Certifying the spin gap of a C₁₀H₁₀ non-Kekulé diradical with one octagon in the Hubbard model

The molecule is C₁₀H₁₀, with the SMILES [CH2]C1=CC=CC([CH2])=CC=C1. Its 10 carbons, numbered in that order, have one π orbital each, and the 10 bonds are 1–2–…–7, 8–9–10, 2–10 and 6–8. The Hamiltonian is H = −t Σ hᵢⱼ + U Σ nᵢ↑nᵢ↓, where hᵢⱼ = Σσ (c†ᵢσ cⱼσ + h.c.) hops along a bond. Here t = 1 and U = 3, so energies are in units of t.

For 10 π electrons in this finite lattice model, E(S) is the lowest energy with total spin S. Which spin lies lowest, and by how much?

Bounds are rounded outwards (lower ones down, upper ones up). Gaps and ratios come from the rounded numbers.

The Hückel levels are ±2.136, ±1.732, ±1.414, ±0.662 and 0 (twice), so 10 free electrons leave an open shell, with two in the two orbitals at 0. That level is spanned by |1⟩ − |3⟩ + |5⟩ − |7⟩ and |3⟩ − |5⟩ + |8⟩ − |10⟩. Atoms 1, 3, 5, 7, 8 and 10 form one sublattice, against four in the other, so Lieb's theorem gives S = 1, but not the size of the gap. The table has the first four of the six possible spins.

S | multiplets | free electrons | E(S) ≤ (Lanczos vector)
0 | 19,404 | −11.89 | −6.299
1 | 29,700 | −11.89 | −6.582
2 | 12,375 | −10.56 | −5.790
3 | 1,925 | −7.74 | −4.288

The trial states suggest Δ = E(0) − E(1) ≈ 0.283, but a positive lower bound on Δ needs a lower bound on E(0) above −6.582. We minimize ⟨H⟩ over moments for which ⟨A†B⟩ is a positive semidefinite matrix, and verify the dual solution in interval arithmetic. The sector enters as ⟨A†Z⟩ = 0 for Z = Σnᵢ − 10 and the total Sᶻ − S and S⁺, which annihilate a multiplet's top state. Moments are averaged over particle–hole conjugation and the four permutations of the atoms that preserve H. Rung 0 draws A and B from 1, cᵢσ, nᵢ, nᵢ↑nᵢ↓, cᵢ↑cᵢ↓ and the spins Sᵢ, and each later rung adds a family, all together with adjoints, spin-rotated images and i ↔ j.

rung | added | moments | seconds | E(0) ≥ | E(1) ≥ | Δ ≥ | Δ ≤
0 | – | 75 and 130 | 0.2 | −11.889 | −11.889 | −5.307 | 5.590
1 | nᵢ↓cᵢ↑ on the 10 atoms | 94 and 172 | 0.2 | −7.505 | −7.210 | −0.923 | 0.911
2 | Sᶻᵢcⱼ↑ + S⁻ᵢcⱼ↓ on the 10 bonds | 157 and 313 | 0.5 | −6.930 | −6.838 | −0.348 | 0.539
3 | Sᶻᵢcₖ↑ + S⁻ᵢcₖ↓ on the 12 pairs i, k two bonds apart | 282 and 588 | 1.4 | −6.788 | −6.758 | −0.206 | 0.459
4 | c†c and cc on all 45 pairs (the D, Q and G conditions) | 617 and 1477 | 11 | −6.680 | −6.704 | −0.098 | 0.405
5 | nᵢcⱼ↑ on the 10 bonds | 731 and 1726 | 13 | −6.668 | −6.697 | −0.086 | 0.398
6 | c†ⱼ↓cᵢ↑cᵢ↓ on the 10 bonds | 879 and 2043 | 17 | −6.650 | −6.681 | −0.068 | 0.382

No rung proves Δ > 0: the last leaves 0.351 between the bounds on E(0), which is 1.2 times the expected gap. The differences of each rung's two lower bounds, −0.295, −0.092, −0.030, 0.024, 0.029 and 0.031 from rung 1 on, are only estimates, and rungs 1, 2 and 3 have the sign opposite to the trial states'.

Fixing Sᶻ = 0 alone could never prove this order, since the triplet has such a component too. At rung 6 the bound with no condition on the spin is −6.740, against −6.650 for S = 0.

Some uncertified moments at rung 6, beside the symmetry-averaged trial states', are:

moment | S = 0, optimum | S = 0, trial | S = 1, optimum | S = 1, trial
⟨Sᶻ₁⟩ | 0.000 | 0.000 | 0.259 | 0.263
⟨Sᶻ₂⟩ | 0.000 | 0.000 | −0.088 | −0.106
⟨Sᶻ₃⟩ | 0.000 | 0.000 | 0.211 | 0.228
⟨Sᶻ₄⟩ | 0.000 | 0.000 | −0.094 | −0.115
⟨h₁₂⟩ | 1.127 | 1.413 | 1.154 | 1.198
⟨h₂₃⟩ | 0.848 | 0.676 | 0.866 | 0.844
⟨h₃₄⟩ | 1.096 | 1.126 | 1.113 | 1.121
electrons per orbital at −1.414 | 1.835 | 1.846 | 1.854 | 1.854
electrons per orbital at −0.662 | 1.684 | 1.760 | 1.687 | 1.700
electrons per orbital at 0.000 | 1.000 | 1.000 | 1.000 | 1.000
electrons per orbital at 0.662 | 0.316 | 0.240 | 0.313 | 0.300

For other values of U the first rungs give these lower bounds on Δ.

U | E(1) ≤ | E(0) ≤ | difference | rung 1 | rung 2 | rung 3 | rung 4 | rung 5 | rung 6
1 | −9.742 | −9.597 | 0.145 | −0.347 | −0.128 | −0.072 | 0.100 | 0.101 | 0.109
2 | −7.977 | −7.738 | 0.239 | −0.676 | −0.254 | −0.151 | 0.044 | 0.048 | 0.057
4 | −5.508 | −5.221 | 0.287 | −1.072 | −0.400 | −0.229 | −0.162 | −0.146 | −0.123
8 | −3.169 | −3.010 | 0.159 | −1.088 | −0.366 | −0.181 | −0.160 | −0.150 | −0.111
16 | −1.653 | −1.569 | 0.084 | −0.728 | −0.213 | −0.085 | −0.077 | −0.073 | −0.054